The number of promoted electrons in the cyclopentadienyl anion from energy bounds alone

The cyclopentadienyl anion, C₅H₅⁻, is the planar ring CH–CH–CH–CH–CH, numbered 1 to 5 in that order. The ring atoms lie on a circle in the yz plane, with z pointing from its centre to C1 and numbers increasing from +z towards +y, and outside bonds are radial. Its bonds, and their symmetric copies, are C1–C2 = 1.42 and C–H = 1.09 Å. Ĥ is the Coulomb Hamiltonian of 6 π electrons (30 more are frozen) in 5 orbitals: π₁² π₂² π₃² of Hartree–Fock (RHF) in cc-pVDZ, and the 2 virtual π combinations closest to the STO-3G space. Its rounded integrals define a finite-basis problem, not the continuum one. Energies are in mEh, with totals counted from E(RHF) = −192.206 Eh. The Fock levels are π₁ −264, π₂ −56, π₃ −56, π₄ 581 and π₅ 581. Percentages are uncertified weights of vectors in excitations i → a of the RHF determinant (only the largest are listed).

ψ is the lowest of 28 ¹A₁ states (in C₂v), and A is the number of promoted electrons, the total occupation of the orbitals that RHF leaves empty. Operators are projected on these states. Enclose ⟨A⟩ in ψ from the concavity of the lowest energy of Ĥ + λA, using a sharp floor under the second level and these trial states, found anew at each λ in fixed orbitals: Ritz vectors in the Hartree–Fock determinant's Krylov spaces. Bounds are rounded outwards. Widths are taken from the printed bounds; other table entries, intermediate steps and diagnostics use unrounded values.

As exceptions, the worked example's bounds on ⟨A⟩, its δ, each λ* and ratios quoted in the text come from the printed numbers. The Ritz bound U is rounded up, and Temple's L down.

The RHF value is 0. A's spectrum lies between A₋ = 0 and A₊ = 4. With ψ as a trial state, the lowest ¹A₁ level of Ĥ + λA obeys E₀(λ) ≤ E₀(0) + λ⟨A⟩. So ⟨A⟩ is enclosed by a Ritz bound U ≥ E₀(0) and Temple's L = E − σ²/(β − E) ≤ E₀(±λ), where E and σ are a trial state's mean energy and spread. β is the second level (at λ = 0, 40% π₃ → π₅) rounded down, and is proved by an untimed Cholesky factorization after lifting the lowest state. λ is in mEh.

Krylov 2 (2 functions) has U = −39.49. At λ = 200, L = −27.799 − 37.783²/(533 + 27.799) ≈ −30.35, so ⟨A⟩ ≥ (−30.35 + 39.49)/200 ≈ 0.04. At λ = −100, L = −49.719 − 66.082²/(187 + 49.719) ≈ −68.17, so ⟨A⟩ ≤ (−39.49 + 68.17)/100 ≈ 0.29.
λ | E | σ | β | L | ⟨A⟩
−500 | −257.90 | 211 | −537 | none | –
−200 | −66.31 | 86.0 | 54 | −127.83 | ≤ 0.45
−100 | −49.72 | 66.1 | 187 | −68.17 | ≤ 0.29
−50 | −44.05 | 59.0 | 248 | −55.96 | ≤ 0.33
−20 | −41.20 | 55.3 | 284 | −50.62 | ≤ 0.56
0 | −39.50 | 53.1 | 308 | −47.62 | –
50 | −35.76 | 48.3 | 366 | −41.57 | ≥ −0.05
100 | −32.66 | 44.2 | 422 | −36.96 | ≥ 0.02
200 | −27.80 | 37.8 | 533 | −30.35 | ≥ 0.04
500 | −19.16 | 26.2 | 852 | −19.95 | ≥ 0.03
1000 | −12.59 | 17.2 | 1367 | −12.81 | ≥ 0.02

Summed over excited states, the uncertified curvature −E₀″(0) is χ = 2×0.106²/799 (45% π₂ π₃ → π₄ π₅) + 2×0.392²/869 (26% π₁ π₂ → π₄ π₅) + 2×0.0669²/1002 (23% π₂ π₃ → π₄ π₅) + 2×0.0849²/1222 (26% π₁ π₂ π₃ → π₄ π₅²) + … ≈ 0.000407. If the uncertainty δ = U − L(0) = 8.13 and χ stayed constant, ±λ would give a width of 2δ/λ + χλ, which is least, 0.16, at λ* = √(16.26/0.000407) ≈ 200. At the two best λ, though, E − L is 2.5 and 18. Of the actual 0.25, rounding aside, about 66% comes from the errors of L, 23% from curvature and the rest from the error of U. Upper bounds E cannot replace L: doing so at λ = ±20 would claim [0.0789, 0.0855], and miss the true 0.0925.

For each trial space, trying round λ in a range set by λ*, the excitation gap and A's spread, and with the width in units of 0.0925, the distance from RHF's 0 to the uncertified true 0.0925:
trial | dimension | ms each | δ | λ* | best λ tried | lower | upper | width
RHF | 1 | <0.1 | 120 | 770 | 1000, −100 | A₋ | 2.0 | 22
Krylov 2 | 2 | 0.1 | 8.1 | 200 | 200, −100 | 0.04 | 0.29 | 2.7
Krylov 4 | 4 | 0.2 | 0.0070 | 5.9 | ±5 | 0.0901 | 0.0950 | 0.053

From Krylov 2 to Krylov 4, δ shrinks 1200-fold and the width 51-fold. Every other configuration has A ≥ 1, so the RHF determinant has a weight of at least 0.9050 in ψ. The largest changes of occupation from RHF are π₁ −0.022, π₂ −0.035, π₃ −0.035, π₄ +0.046 and π₅ +0.046 (uncertified).